Weighted clusters for the transverse-field Ising ferromagnet on the Cairo pentagonal lattice with the diagonals of its pentagons, J = (−1, −0.2, −1, −0.8, −0.3), h = 7

Spins 1/2 with Pauli matrices X, Y, Z sit on the infinite Cairo pentagonal lattice with the diagonals of its pentagons. Its 2D cell has six sites (A1, A2, B1 to B4), and B3(0,1) is B3 shifted by (0,1) cells. Each cell's 30 bonds form five symmetry classes:
class 1, J₁ = −1: A1–B1, A1–B2, A1–B3(0,1), A1–B4(1,0), A2–B1(−1,0), A2–B2, A2–B3, A2–B4(0,−1) (making a connected net)
class 2, J₂ = −0.2: B1–B3, B2–B4 (making dimers)
class 3, J₃ = −1: A1–A2, A1–A2(1,0), A1–A2(0,1), A1–A2(1,1) (diagonals, making a connected net)
class 4, J₄ = −0.8: B1–B2, B1–B2(1,0), B1–B4(1,0), B1–B4(1,−1), B2–B3, B2–B3(0,1), B3–B4(0,−1), B3–B4(1,−1) (diagonals, making a connected net)
class 5, J₅ = −0.3: A1–B1(0,1), A1–B2(1,0), A1–B3, A1–B4, A2–B1, A2–B2(0,−1), A2–B3(−1,0), A2–B4 (diagonals, making a connected net)
H = Σ J ZᵢZⱼ − h Σ Xᵢ counts each bond once, with h = 7. Bound the ground-state energy per site, e.

Bounds are rounded outwards (lower ones down, upper ones up). Gaps and percentages come from the printed numbers.

Let z₁, z₂, z₃, z₄, z₅ be the means of ⟨ZZ⟩ over each class and x(A), x(B) those of ⟨X⟩ over each letter's sites. Then e = −(4/3)z₁ − (1/15)z₂ − (2/3)z₃ − (16/15)z₄ − 0.4 z₅ − (7/3)x(A) − (14/3)x(B). A site's X term anticommutes with its half of its bonds, of norm 4.6 at an A site and 3 at a B site. Their squares add, so e ≥ −(1/3)√(7² + 4.6²) − (2/3)√(7² + 3²) ≥ −7.8693.

Any state bounds e from above. These repeat a unit along the given cell vectors, perhaps with commuting or disjoint gates on top, so that interval arithmetic can evaluate them on the infinite lattice.
optimized unit | repeated by | e ≤
six unentangled spins | (1,0) (0,1) | −7.0086
six spins with 30 commuting gates exp(−iθSᶻSᶻ), one a bond, in local axes | (1,0) (0,1) | −7.1304
one 12-site cluster | (1,1) (1,−1) | −7.0824
one 12-site cluster joined by three 4-site gates | (1,1) (1,−1) | −7.1159

For Anderson's cluster bound, spread one cell's total couplings, −8 for z₁, −0.4 for z₂, −4 for z₃, −6.4 for z₄, −2.4 for z₅, −14 for x(A) and −28 for x(B), over the matching terms in a cluster, to make an operator W. Averaged over its symmetry copies, ⟨W⟩ = 6e in the ground state, so e ≥ λ/6 for its lowest eigenvalue λ. The weights can be tuned, and other terms added with weights that cancel over equivalent places, since neither changes that average. These are five of 38 clusters tried with tuned weights, each the best trade-off of bound and simplicity in its size range, except IV, picked as a weaker contrast:
I, B1 with six of its nine neighbours: B1, A1, A2(1,0), B2(1,0), B4(1,0), A2, A1(0,−1)
II, B1 with eight of its nine neighbours: B1, A1, A2(1,0), B2(1,0), B4(1,0), A2, A1(0,−1), B2, B4(1,−1)
III, B1 with eight of its nine neighbours and two further sites: B1, A1, A2(1,0), B2(1,0), B4(1,0), A2, A1(0,−1), B2, B4(1,−1), A1(1,0), A2(1,1)
IV, a tetrahedron with six of its 18 neighbours and one further site: A1, A2, B2, B4, A1(0,−1), A2(1,0), B2(1,−1), B1, B3, A1(−1,0), A2(0,1)
V, B1 with eight of its nine neighbours and four further sites: B1, A1, A2(1,0), B2(1,0), B4(1,0), A2, A1(0,−1), B2, B4(1,−1), A1(1,0), A2(1,1), B3(1,0), B3(0,1)

The table has certified lower bounds on e, with the number of free weights in brackets. The gap is from a row's best bound to the best trial state's energy, relative to that energy's magnitude, 7.1304.
cluster | sites | bonds by class | equal weights | tuned weights | added pair terms | added three-site terms | gap | seconds
I | 7 | 4+1+4+2+4 | −7.3605 | −7.2819 (6) | −7.2796 (14) | −7.2796 (28) | 2.1% | 0.5
II | 9 | 8+1+4+4+4 | −7.3100 | −7.2357 (10) | −7.2326 (27) | −7.2325 (87) | 1.4% | 3
III | 11 | 10+1+7+4+6 | −7.2829 | −7.2097 (15) | −7.2017 (49) | not run | 1.0% | 6
IV | 11 | 8+2+7+2+10 | −7.3920 | −7.2407 (17) | −7.2274 (50) | not run | 1.4% | 8
V | 13 | 12+1+7+8+8 | −7.2593 | −7.1958 (20) | −7.1863 (77) | not run | 0.78% | 60
On V, tuned weights close 49% of the gap from −7.2593 and added pair terms 7.4%.

Number the sites of II from 1 to 9. Each row's terms share its weight evenly.
for | terms | equal weight | mean in a ground state of that W | tuned weight
z₁ | 1–2, 1–3 | −2 | 0.290 | −5.4
z₁ | 2–5, 3–4 | −2 | 0.211 | −1.5
z₁ | 2–8, 3–9 | −2 | 0.211 | −1.3
z₁ | 6–8, 7–9 | −2 | 0.189 | 0.2
z₂ | 4–5 | −0.4 | 0.129 | −0.4
z₃ | 2–3 | −1 | 0.286 | −2.1
z₃ | 2–6, 3–7 | −2 | 0.249 | −2
z₃ | 6–7 | −1 | 0.214 | 0.1
z₄ | 1–4, 1–5 | −3.2 | 0.231 | −3.2
z₄ | 1–8, 1–9 | −3.2 | 0.222 | −3.2
z₅ | 1–6, 1–7 | −1.2 | 0.209 | −2
z₅ | 2–4, 3–5 | −1.2 | 0.186 | −0.4
x(A) | 2, 3 | −7 | 0.894 | −13.2
x(A) | 6, 7 | −7 | 0.936 | −0.8
x(B) | 1 | −5.6 | 0.875 | −20.4
x(B) | 4, 5 | −11.2 | 0.954 | −5
x(B) | 8, 9 | −11.2 | 0.954 | −2.6
Equal weights let x(B) be 0.875 on site 1 but 0.954 on the equivalent site 4. Tuning gives these two terms the weights −20 and −2.5, and both means become 0.951 in a mixture of the tuned W's lowest states. With these rounded weights, interval Cholesky factorization proves W ≥ −43.4144, so e ≥ −7.2358. The table's −7.2357 comes from a separate certificate, with the weights tuned to seven decimals.

That optimum still tells apart operators that the lattice makes equivalent. Added terms equalize the set below, the best of up to four tried, using one of the 17 further free weights.
added terms | mean beforehand | weight
Y₂Y₉, Y₃Y₈ | −0.032 | 0.241
Y₆Y₉, Y₇Y₈ | −0.096 | −0.241
The 17 earlier weights are now −5.421, −1.648, −1.272, 0.341, −0.4, −2.22, −2.02, 0.24, −3.327, −3.073, −1.958, −0.442, −13.957, −0.043, −20.568, −5.496, −1.936. With this rounding, W ≥ −43.4037, so e ≥ −7.2340, a gain of 0.0018. The table's −7.2326 comes from a separate certificate, with all 27 free weights tuned to seven decimals.

The best lower bound is the table's entry for V with added pair terms, whose certificate isn't printed. So −7.1863 ≤ e ≤ −7.1304, which is 0.1218 to 0.1777 below the unentangled state's −7.0086. Quantum Monte Carlo on 864 sites at temperature 1/10 gives an uncertified −7.1429 ± 0.0035.
uncertified mean | optimum of cluster V | best trial state | difference × coefficient in e
z₁ | 0.1597 | 0.1003 | 0.0792
z₂ | 0.1264 | 0.0421 | 0.0056
z₃ | 0.1954 | 0.0847 | 0.0738
z₄ | 0.1290 | 0.0710 | 0.0619
z₅ | 0.1293 | 0.0447 | 0.0338
x(A) | 0.9309 | 0.9694 | −0.0898
x(B) | 0.9585 | 0.9818 | −0.1087
The last column adds up to 0.0558, which differs from cluster V's gap of 0.0559 owing to rounding.

Retuning cluster III, without added terms, at other values of h gives these bounds, beside some of its uncertified means:
h | e ≥ | x(A) | x(B)
1 | −3.6071 | 0.11 | 0.17
3 | −4.1997 | 0.35 | 0.50
5 | −5.4311 | 0.73 | 0.82
9 | −9.1395 | 0.97 | 0.98
11 | −11.1054 | 0.98 | 0.99
15 | −15.0714 | 0.99 | 1.00
Used as a trial state at another h, the original ground state has energy e + (−(1/3)x(A) − (2/3)x(B))(h − 7), which can't be below that row's bound. Since e ≤ −7.1304, h = 15 gives (1/3)x(A) + (2/3)x(B) ≤ (−15.0714 + 7.1304)/(−8) ≤ 0.993 and h = 5 gives (1/3)x(A) + (2/3)x(B) ≥ (−5.4311 + 7.1304)/2 ≥ 0.849.